Dicke model of 2 qubits with a diamagnetic term and a direct dipole coupling

N = 2 qubits with Pauli matrices X, Y, Z couple to an untruncated mode through q = a + a† and y = ΣXᵢ/√N. In units of a's quantum,
H = a†a + ΣZᵢ + 0.1q² + 0.6qy + 0.5y².
Enclose the ground energy E over all spin sectors, and ⟨q²⟩.

Bounds and percentage ranges are rounded outwards (lower ends down, upper ends up), and product states' energies are rounded up. Gaps and percentage errors come from the printed numbers.

With |A|² = A†A, a†a = |a − a†|²/4 + q²/4 − 1/2, so the commuting coordinates x = (q, y) have the potential xᵀKx/4, with K = [1.4, 1.2; 1.2, 2]. The qubits' splitting is Δ = 2. If their total spin were an oscillator (Holstein–Primakoff), the squared frequencies would be the eigenvalues of diag(1, 2)(K + diag(0, 2)), so z² − 9.4z + 8.32 = 0 and z ≈ 0.989, 8.41. The unrounded roots estimate E as (Σ√z − 3)/2 − 2 ≈ −1.55264. A product state with ⟨X⟩ = 0, and each mode in its best Gaussian state, gives E ≤ −1.4083. Ritz's method on 243 permutation-symmetric states about it gives E ≤ −1.5378, a gain of C ≈ 0.130.

From below, subtract |A|²/4 for one operator A on each mode and each qubit, as if the ground state were a Gaussian in x.
For a: A = (a − a†) + 1.08q + 0.34y. Its commutator leaves (1.08 − 1)/2 = 0.04.
For a qubit: A = −icY + 1.13(X − y/√2) + (0.46q + 1.77y)/√2. Its own X has the weight 1.13 + (1.77 − 1.13)/2 = 1.45, so c = 2/1.45 ≈ 1.3793 makes the commutator supply Z. In the sum over the group, Σ(X − y/√N)² = N − y² and its cross terms cancel, so the group costs 2(c² + 1.13²)/4 ≤ 1.5897.
Let W's rows be the linear forms in x that end each A. What is left of K is
K + diag(0, 1.13²) − WᵀW = [0.022, 0.0186; 0.0186, 0.0284].
That is positive semidefinite, with the nonzero pivots 0.022, 0.013, so E ≥ 0.04 − 1.5897 = −1.5497.

With more digits, and with parts of W left out:
restriction | lower bound | gap/C | time
no x in the mode's A (adiabatic) | −2.062 | 4.0 | 10 ms
W diagonal | −2.048 | 3.9 | 10 ms
no q in the qubits' A | −1.681 | 1.1 | 10 ms
no y in the mode's A | −1.574 | 0.28 | 20 ms
no restriction | −1.5408 | 0.023 | 20 ms
The oscillator estimate is too low by 9.1% to 12% of C.

Re-optimized squares give H + 0.05q² ≥ −1.493 and H − 0.05q² ≥ −1.5938. Subtracting E ≤ −1.5378 and dividing shows 0.896 ≤ ⟨q²⟩ ≤ 1.12 in the ground state, where a's vacuum has 1.

With one thing changed, and C taken afresh in each row:
change | product state's ⟨X⟩ | its energy | oscillator estimate | E | gap/C
mode–qubit couplings × 0.25 | 0 | −1.40839 | −1.49755 | [−1.47398, −1.47381] | 0.0026
× 0.5 | 0 | −1.40839 | −1.50786 | [−1.48635, −1.48569] | 0.0085
× 0.75 | 0 | −1.4083 | −1.5258 | [−1.5080, −1.5064] | 0.016
× 1.5 | 0 | −1.408 | −1.646 | [−1.659, −1.648] | 0.046
× 2 | 0.767 | −1.607 | unstable | [−1.983, −1.897] | 0.30
each N × 4 | 0 | −7.40839 | −7.55264 | [−7.55020, −7.54939] | 0.0057
each N × 20 | 0 | −39.40839 | −39.55264 | [−39.55218, −39.55200] | 0.0013